Low levels of the Cornell potential for bottomonium, bounded by tangent power laws

In the continuum in three dimensions, H = −0.2∇² + V(r), in GeV and GeV⁻¹, for two quarks of mass 5, with V(r) = −0.25/r + 0.2r. A level (n,ℓ) has n radial nodes and angular momentum ℓ. Bound (0,0), (0,1), (1,0), (1,1), (0,3), (2,0), (2,1), (1,3) and (3,0), with errors relative to each level's kinetic energy.

Bounds are rounded outwards (lower ones down, upper ones up). Errors and gaps come from the printed numbers.

Here V′ = 0.25/r² + 0.2 is positive, and V″ = −0.5/r³. If V is a convex function of h(r), each tangent c + a h lies below V and bounds every level from below, by min–max. Concavity gives upper bounds. Any contact radius t is valid. The tables round the best t, and give the tangent's a and c, the level in the potential a h, and the bound that results. Errors are measured from the middle of the node count's intervals, in the last table.

For h = −1/r, rV″ + 2V′ = 0.4 is positive, so V is convex in h. Then a = 0.25 + 0.2t² and c = 0.4t. The Coulomb levels give E ≥ c − 1.25a²/N², with N = n + ℓ + 1. This is best where t³V′ = 0.25t + 0.2t³ equals 0.4N².
level | N | t | a | c | level of a h | lower | error
(0,0) | 1 | 0.94 | 0.4267 | 0.3760 | −0.2276 | 0.148 | 29%
(0,1) | 2 | 1.79 | 0.8908 | 0.7160 | −0.2480 | 0.468 | 25%
(1,0) | 2 | 1.79 | 0.8908 | 0.7160 | −0.2480 | 0.468 | 59%
(1,1) | 3 | 2.5 | 1.500 | 1.0000 | −0.3125 | 0.687 | 50%
(0,3) | 4 | 3 | 2.050 | 1.2000 | −0.3283 | 0.871 | 16%
(2,0) | 3 | 2.5 | 1.500 | 1.0000 | −0.3125 | 0.687 | 71%
(2,1) | 4 | 3 | 2.050 | 1.2000 | −0.3283 | 0.871 | 63%
(1,3) | 5 | 3.6 | 2.842 | 1.4400 | −0.4038 | 1.036 | 36%
(3,0) | 4 | 3 | 2.050 | 1.2000 | −0.3283 | 0.871 | 78%

For h = r², rV″ − V′ = −0.75/r² − 0.2 is negative, so V is concave in h. Then a = 0.125/t³ + 0.1/t and c = 0.1t − 0.375/t. The oscillator gives E ≤ c + M√(0.2a), with M = 4n + 2ℓ + 3. This is best where t³V′ = 0.25t + 0.2t³ equals 0.1M².
level | M | t | a | c | level of a h | upper | error
(0,0) | 3 | 1.4 | 0.116983 | −0.12786 | 0.45888 | 0.332 | 41%
(0,1) | 5 | 2.1 | 0.06112 | 0.0314 | 0.5528 | 0.585 | 18%
(1,0) | 7 | 2.8 | 0.04141 | 0.1461 | 0.6370 | 0.784 | 37%
(1,1) | 9 | 3.3 | 0.03378 | 0.2164 | 0.7398 | 0.957 | 24%
(0,3) | 9 | 3.3 | 0.03378 | 0.2164 | 0.7398 | 0.957 | 7.7%
(2,0) | 11 | 3.8 | 0.02859 | 0.2813 | 0.8318 | 1.114 | 32%
(2,1) | 13 | 4.3 | 0.02483 | 0.3428 | 0.9161 | 1.259 | 24%
(1,3) | 13 | 4.3 | 0.02483 | 0.3428 | 0.9161 | 1.259 | 14%
(3,0) | 15 | 4.7 | 0.0224806 | 0.39021 | 1.00580 | 1.397 | 30%

For h = r, V″ = −0.5/r³ is negative, so V is concave in h. Then a = 0.25/t² + 0.2 and c = −0.5/t. By scaling, E ≤ c + 0.2ε(5a)^(2/3), where ε is a node-count bound for −∇² + r.
level | ε | t | a | c | level of a h | upper | error
(0,0) | 2.3382 | 1.29 | 0.3502 | −0.3876 | 0.6794 | 0.292 | 25%
(0,1) | 3.3613 | 2.1 | 0.25669 | −0.2381 | 0.7939 | 0.556 | 7.0%
(1,0) | 4.088 | 2.6 | 0.23698 | −0.1923 | 0.9155 | 0.724 | 19%
(1,1) | 4.8845 | 3.1 | 0.22601 | −0.1613 | 1.0599 | 0.899 | 7.8%
(0,3) | 5.051 | 3.2 | 0.224414 | −0.15625 | 1.09082 | 0.9346 | 1.6%
(2,0) | 5.5206 | 3.6 | 0.21929 | −0.1389 | 1.1740 | 1.036 | 13%
(2,1) | 6.2077 | 4 | 0.21563 | −0.1250 | 1.3054 | 1.181 | 6.7%
(1,3) | 6.3322 | 4.1 | 0.21487 | −0.1220 | 1.3285 | 1.207 | 2.7%
(3,0) | 6.7868 | 4.4 | 0.21291 | −0.1136 | 1.4152 | 1.302 | 10%

A validated node count gives the true levels. They are shown with the gap between the best bounds above, the uncertified kinetic energy and mean radius, and the local power 1 + rV″/V′ there:
level | E between | envelope gap | ⟨T⟩ | ⟨r⟩ | power
(0,0) | 0.2249 and 0.2250 | 55% | 0.263 | 1.22 | 0.09
(0,1) | 0.5367 and 0.5368 | 32% | 0.275 | 2.03 | 0.53
(1,0) | 0.6624 and 0.6625 | 77% | 0.331 | 2.48 | 0.66
(1,1) | 0.8704 and 0.8705 | 58% | 0.364 | 3.09 | 0.77
(0,3) | 0.92878 and 0.92879 | 17% | 0.365 | 3.23 | 0.79
(2,0) | 0.9813 and 0.9814 | 85% | 0.412 | 3.48 | 0.81
(2,1) | 1.1510 and 1.1511 | 70% | 0.445 | 3.99 | 0.85
(1,3) | 1.1949 and 1.1950 | 38% | 0.447 | 4.10 | 0.86
(3,0) | 1.2526 and 1.2527 | 88% | 0.489 | 4.35 | 0.88

Of the eight steps between these levels in order of energy, the envelopes prove (0,0) < (0,1). Convexity in −1/r itself (Baumgartner–Grosse–Martin) puts (1,0) above (0,1), (2,0) above (1,1) and (3,0) above (2,1), in fact by 0.13, 0.11 and 0.10. Concavity in r² puts (1,1) below (0,3) and (2,1) below (1,3), in fact by 0.058 and 0.044.